An electron in a nanocrystal of cubic symmetry with 38 facets

In nm, the crystal is cut out by x ≤ 4, x + y + z ≤ 6 and 2x + y + z ≤ 9, with their images under every permutation and sign change of x, y and z. Bound the lowest eigenvalue λ of the continuum −∇² with hard walls, and the confinement energy 38.1λ/m meV for an effective mass of m = 0.13 electron masses.

Bounds are rounded outwards (lower ones down, upper ones up). Gaps, percentages and energies in meV come from the printed bounds.

facet | copies | corners | area | distance from (0, 0, 0) | copies×area/distance
x = 4 | 6 | (4, 0, −1), (4, 1, 0), (4, 0, 1), (4, −1, 0) | 2 | 4 | 3
x + y + z = 6 | 8 | (3, 3, 0), (0, 3, 3), (3, 0, 3) | 9√3/2 | 2√3 | 18
2x + y + z = 9 | 24 | (4, 1, 0), (3, 3, 0), (3, 0, 3), (4, 0, 1) | 2√6 | 3√6/2 | 32

The volume is 16 + 72 + 144 = 232, and a ball of that volume has a lower level (Faber–Krahn), so λ ≥ 0.6792. A trial state that is constant on scaled copies of the surface gives λ ≤ π²Σ(area/distance)/(3×volume) ≈ π²×53.000/(3×232.00), at most 0.7516.

The section at height z or −z has the area S = 52 − 8z − 2z² for 0 ≤ z ≤ 1, 54 − 12z for 1 ≤ z ≤ 3 and 162 − 72z + 8z² for 3 ≤ z ≤ 4. By Faber–Krahn in the plane it costs at least V = (2.4048255…)²π/S, so the lowest level of −f″ + Vf is a lower bound. With each slab's least V, integrate −f″ + Vf = 0.619f downwards from f(4) = 0:

down to z | largest S | V ≥ | −f′/f
3.75 | 4.500 | 4.03 | 4.28
3.5 | 8.000 | 2.27 | 2.30
3.25 | 12.50 | 1.45 | 1.60
3 | 18.00 | 1.00 | 1.21
2.75 | 21.00 | 0.865 | 0.979
2.5 | 24.00 | 0.757 | 0.815
2.25 | 27.00 | 0.672 | 0.688
2 | 30.00 | 0.605 | 0.584
1.75 | 33.00 | 0.550 | 0.494
1.5 | 36.00 | 0.504 | 0.414
1.25 | 39.00 | 0.465 | 0.340
1 | 42.00 | 0.432 | 0.270
0.75 | 44.88 | 0.404 | 0.203
0.5 | 47.50 | 0.382 | 0.136
0.25 | 49.88 | 0.364 | 0.070
0 | 52.00 | 0.349 | 0.0017

With no node and f still growing at the middle, λ ≥ 0.619. Among states even under x → −x, y → −y and z → −z, Liu's Crouzeix–Raviart bound (8908 faces) puts the first two levels above 0.665 and 1.93. Given the second, Lehmann–Goerisch turns each Ritz upper bound into a lower one, here with polynomials on 87 tetrahedra:

degree | functions | lower | upper | gap/upper | time
2 | 131 | 0.6945 | 0.7035 | 1.3% | 20 ms
3 | 423 | 0.69754 | 0.69814 | 0.086% | 50 ms
4 | 982 | 0.69773 | 0.69790 | 0.024% | 0.1 s
6 | 3249 | 0.697795 | 0.697824 | 0.0042% | 0.5 s

With 0.697795 ≤ λ ≤ 0.697824, the energy is 204.507 to 204.517 meV, of which Faber–Krahn proves 97% and the slices 89%. The lowest level that is odd under x → −x lies in [1.42189, 1.42237], by the same method, so it is 212.20 to 212.36 meV higher.